Choosing moments to bound the energy of a C₂₂H₁₆ hydrocarbon with four hexagons in the Hubbard model

The molecule is C₂₂H₁₆, with the SMILES C=C1C=CC=C2C=C3C=CC(=CC4=CC=CC=C4)C=C3C=C12. Its 22 carbons, numbered in that order, have one π orbital each, and the 25 bonds are 1–2–…–18, 19–20–21–22, 2–22, 6–22, 8–20, 11–19 and 13–18. The Hamiltonian is H = −t Σ hᵢⱼ + U Σ nᵢ↑nᵢ↓, where hᵢⱼ = Σσ (c†ᵢσ cⱼσ + h.c.) hops along a bond. Here t = 1 and U = 6, so energies are in units of t.

E₀ is the lowest energy of this finite lattice model with 22 π electrons. Which of eight families of constraints raise a lower bound on it most?

Bounds are rounded outwards (lower ones down, upper ones up). Unless stated otherwise, gaps and percentages come from the printed numbers.

The Hückel levels are ±2.4563, ±2.2061, ±2.0325, ±1.6316, ±1.4580, ±1.2730, ±1.1095, ±1 (twice), ±0.5662 and ±0.0955, so 22 free electrons close a shell below a gap of 0.1910, at a total of −29.66. With the interaction, the best determinant found, which breaks spin symmetry with |n↑ − n↓| up to 0.95, gives E₀ ≤ −8.026, and a matrix-product state of bond dimension 200 gives E₀ ≤ −10.127. Their difference, 2.101, serves as the correlation energy.

A ground state makes the matrix ⟨A†B⟩ positive semidefinite for A, B in any list of operators, and has ⟨A†(Σnᵢ − 22)⟩ = 0, so the least ⟨H⟩ under these conditions is a lower bound. The first list has 1, cᵢσ, nᵢ, nᵢ↑nᵢ↓, cᵢ↑cᵢ↓, the spins Sᵢ and their adjoints. Averaging over spin rotations, particle–hole conjugation and the symmetry (14↔18, 15↔17) leaves 893 unknown moments, and the bound is −29.658, which up to rounding is no better than dropping the interaction. No state has the optimal moments found. They make atom 2 empty, single and double with probabilities p₀ = 0.000, p₁ = 1.000 and p₂ = 0.000, for which Cauchy–Schwarz limits √(⟨h₁₂⟩² + ⟨h₂₃⟩² + ⟨h₂,₂₂⟩²) to √(8p₁)(√p₀ + √p₂) = 0.00, yet they have √(1.465² + 1.010² + 0.820²) = 1.96.

At atom 2 the equations of motion are
  [c₂↑, H] = −c₁↑ − c₃↑ − c₂₂↑ + 6n₂↓c₂↑,
  [n₂↓c₂↑, H] = 6n₂↓c₂↑ − (n₂↓c₁↑ − S⁻₂c₁↓ + c†₁↓c₂↑c₂↓) − (n₂↓c₃↑ − S⁻₂c₃↓ + c†₃↓c₂↑c₂↓) − (n₂↓c₂₂↑ − S⁻₂c₂₂↓ + c†₂₂↓c₂↑c₂↓).
They suggest some of these eight candidates, each taken together with adjoints, spin-rotated images and i ↔ j:
- Hubbard operators: nᵢ↓cᵢ↑ on the 22 atoms
- bond hops: c†ᵢσ cⱼσ′ on the 25 bonds
- spin-dressed electrons: Sᶻᵢcⱼ↑ + S⁻ᵢcⱼ↓ on the 25 bonds
- charge-dressed electrons: nᵢcⱼ↑ on the 25 bonds
- pair-dressed holes: c†ⱼ↓cᵢ↑cᵢ↓ on the 25 bonds
- spin twists: Sᵢ×Sⱼ on the 25 bonds
- assisted hops: Σσ (nᵢ,−σ − ½)c†ᵢσ cⱼσ on the 25 bonds
- three-site density matrices: ρ ⪰ 0 on the 35 connected triples

Each round tries every candidate left. The table gives the share of the remaining gap that it closes, and the best is kept. A row ends when its family is kept, and too large means over 3500 moments. We stop after three rounds. Figures for sets whose bounds aren't printed use unrounded values.

candidate | round 1 | round 2 | round 3
Hubbard operators | 86%
bond hops | 81% | <0.1% | too large
spin-dressed electrons | 0% | 50%
charge-dressed electrons | 69% | 19% | too large
pair-dressed holes | 51% | 5% | too large
spin twists | 0% | 0% | 22%
assisted hops | too large | too large | too large
three-site density matrices | 77% | 20% | 31%

round | added | moments | largest block | seconds for the kept set | E₀ ≥ | gap/correlation energy
1 | Hubbard operators | 1176 | 40 | 1.1 | −12.850 | 130%
2 | spin-dressed electrons | 2421 | 84 | 7.6 | −11.483 | 65%
3 | three-site density matrices | 3329 | 84 | 25 | −11.068 | 45%

The spin-dressed electrons work together with the Hubbard operators: they raise the bound by under 0.001 in round 1, but by 1.367 in round 2. Once the Hubbard operators are in, the gain from bond hops falls from 15.830 to 0.001. Leaving one family out of the final set multiplies its gap by 2.7 (Hubbard operators), 2.3 (spin-dressed electrons) and 1.44 (three-site density matrices).

Here are some uncertified moments of the optima found, beside the symmetry-averaged trial state's. Spin correlations are left out where the energy needn't fix them yet.

moment | round 1 | round 2 | round 3 | trial state
⟨n₁↑n₁↓⟩ | 0.031 | 0.033 | 0.034 | 0.036
⟨n₂↑n₂↓⟩ | 0.079 | 0.077 | 0.078 | 0.076
⟨n₃↑n₃↓⟩ | 0.057 | 0.059 | 0.062 | 0.058
⟨n₄↑n₄↓⟩ | 0.062 | 0.062 | 0.064 | 0.062
⟨n₅↑n₅↓⟩ | 0.057 | 0.060 | 0.062 | 0.059
⟨n₆↑n₆↓⟩ | 0.077 | 0.078 | 0.081 | 0.079
⟨n₇↑n₇↓⟩ | 0.055 | 0.059 | 0.063 | 0.060
⟨h₁₂⟩ | 0.910 | 0.844 | 0.822 | 0.868
⟨h₂₃⟩ | 0.816 | 0.769 | 0.758 | 0.658
⟨h₂,₂₂⟩ | 0.745 | 0.668 | 0.649 | 0.584
⟨h₃₄⟩ | 0.909 | 0.864 | 0.875 | 0.848
⟨h₄₅⟩ | 0.907 | 0.857 | 0.849 | 0.772
⟨h₅₆⟩ | 0.825 | 0.785 | 0.787 | 0.740
⟨h₆₇⟩ | 0.836 | 0.787 | 0.785 | 0.711
⟨S₁·S₂⟩ | – | −0.455 | −0.410 | −0.456
⟨S₂·S₃⟩ | – | −0.383 | −0.308 | −0.265
⟨S₂·S₂₂⟩ | – | −0.310 | −0.213 | −0.200
⟨S₃·S₄⟩ | – | −0.458 | −0.407 | −0.425
⟨S₄·S₅⟩ | – | −0.452 | −0.386 | −0.362
⟨S₅·S₆⟩ | – | −0.396 | −0.330 | −0.327

With the multipliers checked in interval arithmetic, the families kept give −11.068 ≤ E₀ ≤ −10.127.